The head of the 1 ← 0 band of ⁷Li¹⁵N⁻

For the ⁴Σ⁻ state of ⁷Li¹⁵N⁻, with electron spin ignored, let ρ = r/(1.946 Å) > 0 be the scaled bond length and z = 1 − 1/ρ. At rotational quantum number J, in cm⁻¹,

H_J = 0.9312(−d²/dρ² + J(J + 1)/ρ²) + V, V = 83300z² − 77000z³ − 49000z⁴ − 29000z⁵ + 550000z⁶.

The constant B = 0.9312 belongs to the reduced mass 4.7802 u. V was fitted to CCSD(T)/def2-TZVPPD energies from 1.62 to 2.58 Å (rms error 2 cm⁻¹ about its unrounded minimum) and made to keep a single well outside that range; the rounded numbers define H_J.

Its eigenvalues are E(v, J), v = 0, 1, …. The R branch has lines R(J) = E(1, J + 1) − E(0, J). Find a J at which they stop rising and turn back, and prove it. All claims are about this model, not about experiment.

Bounds, including derived ones, are rounded outwards (lower ones down, upper ones up). Widths come from the rounded bounds, not all of which are printed.

An uncertified grid solution has rotational constants B₀ = 0.92217 and B₁ = 0.90412. With m = J + 1 the lines are then near 541.84 + 1.82629m − 0.01805m², highest at J ≈ 49.6. The centrifugal term −4Dm³, with D = 0.9312²/83300 = 1.04×10⁻⁵, moves this to 42.9, and the grid's own lines peak at J = 43. A proof needs opposite signs for

R(43) − R(42) = E(1, 44) − E(1, 43) − E(0, 43) + E(0, 42),
R(44) − R(43) = E(1, 45) − E(1, 44) − E(0, 44) + E(0, 43).

Upper bounds alone decide neither. Sharp lower bounds up to v = 1 need a rough one on v = 2. Sturm's theorem gives V ≥ 54500(z + 0.008)² − 11 on z < 1. This Kratzer potential has the exact levels 54500·1.008²·(1 − g/n²) − 11, with g = 54500/0.9312 = 58526.6323 and n = v + ½ + √(g + (J + ½)²). Hence E(2, 42) ≥ 2723.8 (n = 248.127528), E(2, 43) ≥ 2798 (n = 248.302527), E(2, 44) ≥ 2873.6 (n = 248.481467) and E(2, 45) ≥ 2950.8 (n = 248.664340).

At J = 44, the 2 functions ρ^(289.9 + k) exp(−280ρ), k = 0, 1, have Ritz values θ = 2061.91, 2568.22, rounded up. The residuals (H − θᵢ)φᵢ of the Ritz vectors have the Gram matrix

G ≈ [189.0, −89.57; −89.57, 671.9].

The distances to 2873.6 are d = 811.7, 305.4. Lehmann's lower bounds are the eigenvalues of the matrix form of Temple's formula,

θᵢδᵢⱼ − Gᵢⱼ/√(dᵢdⱼ) ≈ [2061.67, 0.18; 0.18, 2566.01],

namely E(0, 44) ≥ 2061.67 and E(1, 44) ≥ 2566.01.

The table's first two rows take their upper bounds from ρ^289.9 to ρ^290.9, times exp(−280ρ), and each later row adds one power at either end. Widths of enclosures are relative to 2B = 1.8624, the spacing of lines near the band's origin. Bounds that are not printed are kept to 7 decimals. Lehmann's times leave out optimizing the Kratzer potential and the exponents.

lower bounds | width of E(0, 44) | width of E(1, 44) | R(43) − R(42) | R(44) − R(43) | time
Kratzer | 2340% | 6420% | [−164, 164] | [−163, 164] | 200 ms
Lehmann, 2 functions | 13% | 119% | [−2.7, 2.6] | [−2.6, 2.6] | 20 ms
Lehmann, 4 functions | 0.29% | 113% | [−2.2, 2.2] | [−2.2, 2.1] | 20 ms
Lehmann, 6 functions | 0.015% | 0.23% | [0.0045, 0.0141] | [−0.0432, −0.0341] | 30 ms
Lehmann, 8 functions | 4.8×10⁻⁵% | 0.014% | [0.00886, 0.00931] | [−0.03911, −0.03851] | 30 ms
Lehmann, 10 functions | 5.4×10⁻⁶% | 0.00021% | [0.0091062, 0.0091138] | [−0.0387788, −0.0387703] | 40 ms

Both signs are first decided with 6 functions. The last row gives

J | E(0, J) | E(1, J + 1) | R(J)
42 | [1908.1814633, 1908.1814634] | [2491.7650817, 2491.7650852] | [583.5836183, 583.5836219]
43 | [1984.1774328, 1984.1774329] | [2567.7701610, 2567.7701649] | [583.5927281, 583.5927321]
44 | [2061.7813829, 2061.7813830] | [2645.3353363, 2645.3353407] | [583.5539533, 583.5539578]

So the R branch of ⁷Li¹⁵N⁻ turns back at J = 43, about 41.8 cm⁻¹ above the band's origin. The rigid estimate 49.6 is 7 lines too late, and the corrected one, 42.9, names the right line.

Gaps and ratios use the printed bounds unless stated. Intermediate decimals and uncertified values are each rounded from full precision, but the formula for the lines and both estimates of J use the printed constants.